Bounds from the relative motion of a pair: 20 bosons in a 3D trap at coupling 1

In the 3D continuum and in oscillator units, 20 bosons have H = Σ (pᵢ² + rᵢ²)/2 + Σ 1/rᵢⱼ, with 190 pairs. Bound the lowest energy E.

Final and intermediate bounds are rounded outwards (lower ones down, upper ones up), with their coefficients rounded in the safe direction. Gaps come from the printed bounds.

1. Hall and Post's identity. Σ pᵢ² = ((Σ pᵢ)² + Σ (pᵢ − pⱼ)²)/20, and the same holds for positions. So H is the centre of mass, at 3/2, plus 1/10 of a sum over pairs of h = −∇² + r²/4 + 10/r.

2. The pair. If φu > 0 and Q = r(h − ε)(φu)/φ ≥ 0, then h ≥ ε at that angular momentum, by Barta's inequality. The polynomial u is the series solution of Q = 0, cut off and rounded down.
ε = 6.0, φ = exp(−0.12r²): Q = −ru″ − (2 − 0.48r²)u′ + (10 − 5.28r + 0.1924r³)u.
Then u = 1 + 5r gives Q ≥ 44.7r − 24r² + 0.192r³ + 0.962r⁴ ≥ r(r − 2.82)²(5.617 + 0.962r), term by term.
ε = 6.15, φ = exp(−0.16r²): Q = −ru″ − (2 − 0.64r²)u′ + (10 − 5.19r + 0.1476r³)u.
Then u = 1 + 5r + 7.4r² gives Q ≥ 0.41r + 51.2r² − 28.8r³ + 0.738r⁴ + 1.09r⁵ ≥ r²(r − 2.751)²(6.7351 + 1.09r), term by term.
ε = 6.33, φ = exp(−0.21r²): Q = −ru″ − (2 − 0.84r²)u′ + (10 − 5.07r + 0.0736r³)u.
Then u = 1 + 5r + 7.48r² + 4.47r³ gives Q ≥ 0.05r + 0.01r² + 19.41r³ − 11.04r⁴ + 0.5505r⁵ + 0.3289r⁶ ≥ r³(r − 2.834)²(2.4147 + 0.3289r), term by term.
ε = 6.405, φ = exp(−0.24r²): Q = −ru″ − (2 − 0.96r²)u′ + (10 − 4.965r + 0.0196r³)u.
Then u = 1 + 5r + 7.505r² + 4.585r³ + 1.150r⁴ gives Q ≥ 0.005r + 0.005r² + 0.016875r³ + 2.0382r⁴ − 1.1467r⁵ + 0.089866r⁶ + 0.02254r⁷ ≥ r⁴(r − 3.0)²(0.225 + 0.02254r), term by term.
The first polynomial gives E ≥ 3/2 + 19·6.0 = 115.5, and the last E ≥ 3/2 + 19·6.405 ≥ 123.19.

3. A tangent instead. 1/r is convex in r², so 1/r ≥ 3/(2d) − r²/(2d³) for any d > 0, which leaves a solvable oscillator. The sum of rᵢⱼ² is the particle number times the sum of squared distances from the centre of mass, so only the relative modes soften, to a frequency Ω. Here Ω² = 1 − 20/d³ and the constant is 285/d. Filling shells, the relative modes give at least (57/2)Ω. At and near the optimized d:
d = 2.85: Ω = √(1 − 20/2.85³) ≥ 0.3688 and E ≥ 3/2 + (57/2)·0.3688 + 285/2.85 ≥ 112.01
d = 3.6: Ω = √(1 − 20/3.6³) ≥ 0.7558 and E ≥ 3/2 + (57/2)·0.7558 + 285/3.6 ≥ 102.20

4. A trial state. With all 20 in exp(−r²/2), the relative motion has the oscillator energy 57/2, half of it kinetic, and Σ⟨1/rᵢⱼ⟩ = 190·√(2/π) ≤ 151.60.

5. The upper bound. Stretching only the relative coordinates by t gives ⟨H⟩ ≤ 3/2 + 57/(4t²) + 57t²/4 + 151.6/t. At t = 1.8, E ≤ 136.30.

Result: 123.19 ≤ E ≤ 136.30. Relative to the trial energy's rise above the free level, 136.30 − 30 = 106.3, the gaps are 19.6% (first polynomial), 12.3% (last polynomial) and 22.9% (tangent). The pair's numerical solution, which guided each ε, would raise 123.19 to 123.49 (uncertified).

Second case. 20 bosons have H = Σ (pᵢ² + rᵢ²)/2 + Σ 3/(2rᵢⱼ), with 190 pairs.

1. Hall and Post's identity. Σ pᵢ² = ((Σ pᵢ)² + Σ (pᵢ − pⱼ)²)/20, and the same holds for positions. So H is the centre of mass, at 3/2, plus 1/10 of a sum over pairs of h = −∇² + r²/4 + 15/r.

2. The pair.
ε = 7.6, φ = exp(−0.1r²): Q = −ru″ − (2 − 0.4r²)u′ + (15 − 7r + 0.21r³)u.
Then u = 1 + 7.5r gives Q ≥ 105r − 49.5r² + 0.21r³ + 1.57r⁴ ≥ r(r − 3.20)²(10.25 + 1.57r), term by term.
ε = 7.92, φ = exp(−0.175r²): Q = −ru″ − (2 − 0.7r²)u′ + (15 − 6.87r + 0.1275r³)u.
Then u = 1 + 7.5r + 17.6r² + 18.1r³ gives Q ≥ 0.03r + 0.525r² + 175.3r³ − 85.39r⁴ + 2.244r⁵ + 2.307r⁶ ≥ r³(r − 3.204)²(17.027 + 2.307r), term by term.
ε = 8.04, φ = exp(−0.21r²): Q = −ru″ − (2 − 0.84r²)u′ + (15 − 6.78r + 0.0736r³)u.
Then u = 1 + 7.5r + 17.6r² + 18.2r³ + 9.16r⁴ gives Q ≥ 0.12r + 1.05r² + 0.1136r³ + 60.42r⁴ − 30.04r⁵ + 1.339r⁶ + 0.6741r⁷ ≥ r⁴(r − 3.25)²(5.720 + 0.6741r), term by term.
ε = 8.112, φ = exp(−0.245r²): Q = −ru″ − (2 − 0.98r²)u′ + (15 − 6.642r + 0.0099r³)u.
Then u = 1 + 7.5r + 17.64r² + 18.51r³ + 9.753r⁴ + 2.594r⁵ + 0.2984r⁶ gives Q ≥ 0.018r + 0.015r² + 0.00942r³ + 0.02523r⁴ + 0.00417r⁵ + 0.14050r⁶ − 0.13083r⁷ + 0.025680r⁸ + 0.0029541r⁹ ≥ r⁶(r − 1.92)²(0.03702 + 0.0029541r), term by term.
The first polynomial gives E ≥ 3/2 + 19·7.6 = 145.9, and the last E ≥ 3/2 + 19·8.112 ≥ 155.62.

3. A tangent instead. Here Ω² = 1 − 30/d³ and the constant is 427.5/d. Filling shells, the relative modes give at least (57/2)Ω. At and near the optimized d:
d = 3.2: Ω = √(1 − 30/3.2³) ≥ 0.2906 and E ≥ 3/2 + (57/2)·0.2906 + 427.5/3.2 ≥ 143.37
d = 4: Ω = √(1 − 30/4³) ≥ 0.7288 and E ≥ 3/2 + (57/2)·0.7288 + 427.5/4 ≥ 129.14

4. A trial state. As in the last case.

5. The upper bound. Stretching only the relative coordinates by t gives ⟨H⟩ ≤ 3/2 + 57/(4t²) + 57t²/4 + 227.4/t. At t = 2.04, E ≤ 175.70.

Result: 155.62 ≤ E ≤ 175.70. Relative to the trial energy's rise above the free level, 175.70 − 30 = 145.7, the gaps are 20.5% (first polynomial), 13.8% (last polynomial) and 22.2% (tangent). The pair's numerical solution would raise 155.62 to 155.94 (uncertified).

Third case. 20 bosons have H = Σ (pᵢ² + rᵢ²)/2 + Σ 2/rᵢⱼ, with 190 pairs.

1. Hall and Post's identity. Σ pᵢ² = ((Σ pᵢ)² + Σ (pᵢ − pⱼ)²)/20, and the same holds for positions. So H is the centre of mass, at 3/2, plus 1/10 of a sum over pairs of h = −∇² + r²/4 + 20/r.

2. The pair.
ε = 9.1, φ = exp(−0.085r²): Q = −ru″ − (2 − 0.34r²)u′ + (20 − 8.59r + 0.2211r³)u.
Then u = 1 + 10r gives Q ≥ 191.4r − 82.5r² + 0.2211r³ + 2.211r⁴ ≥ r(r − 3.494)²(15.671 + 2.211r), term by term.
ε = 9.3, φ = exp(−0.14r²): Q = −ru″ − (2 − 0.56r²)u′ + (20 − 8.46r + 0.1716r³)u.
Then u = 1 + 10r + 31r² + 45r³ gives Q ≥ 5.54r + r² + 672r³ − 304r⁴ + 5.31r⁵ + 7.72r⁶ ≥ r³(r − 3.401)²(57.821 + 7.72r), term by term.
ε = 9.45, φ = exp(−0.18r²): Q = −ru″ − (2 − 0.72r²)u′ + (20 − 8.37r + 0.1204r³)u.
Then u = 1 + 10r + 31r² + 45r³ + 34r⁴ gives Q ≥ 5.63r + 3.5r² + 5.29r³ + 401r⁴ − 183r⁵ + 5.41r⁶ + 4.09r⁷ ≥ r⁴(r − 3.45)²(33.63 + 4.09r), term by term.
ε = 9.629, φ = exp(−0.235r²): Q = −ru″ − (2 − 0.94r²)u′ + (20 − 8.219r + 0.0291r³)u.
Then u = 1 + 10r + 31.96r² + 47.20r³ + 37.07r⁴ + 16.22r⁵ + 3.810r⁶ gives Q ≥ 0.021r + 0.01r² + 0.03466r³ + 0.2582r⁴ + 0.014906r⁵ + 20.495r⁶ − 8.7473r⁷ + 0.47200r⁸ + 0.11087r⁹ ≥ r⁶(r − 3.91)²(1.339 + 0.11087r), term by term.
The first polynomial gives E ≥ 3/2 + 19·9.1 = 174.4, and the last E ≥ 3/2 + 19·9.629 ≥ 184.4.

3. A tangent instead. Here Ω² = 1 − 40/d³ and the constant is 570/d. Filling shells, the relative modes give at least (57/2)Ω. At and near the optimized d:
d = 3.5: Ω = √(1 − 40/3.5³) ≥ 0.2589 and E ≥ 3/2 + (57/2)·0.2589 + 570/3.5 ≥ 171.7
d = 4.4: Ω = √(1 − 40/4.4³) ≥ 0.7283 and E ≥ 3/2 + (57/2)·0.7283 + 570/4.4 ≥ 151.8

4. A trial state. As in the last case.

5. The upper bound. Stretching only the relative coordinates by t gives ⟨H⟩ ≤ 3/2 + 57/(4t²) + 57t²/4 + 303.2/t. At t = 2.2, E ≤ 211.3.

Result: 184.4 ≤ E ≤ 211.3. Relative to the trial energy's rise above the free level, 211.3 − 30 = 181.3, the gaps are 20.4% (first polynomial), 14.8% (last polynomial) and 21.8% (tangent). The pair's numerical solution would raise 184.4 to 185.0 (uncertified).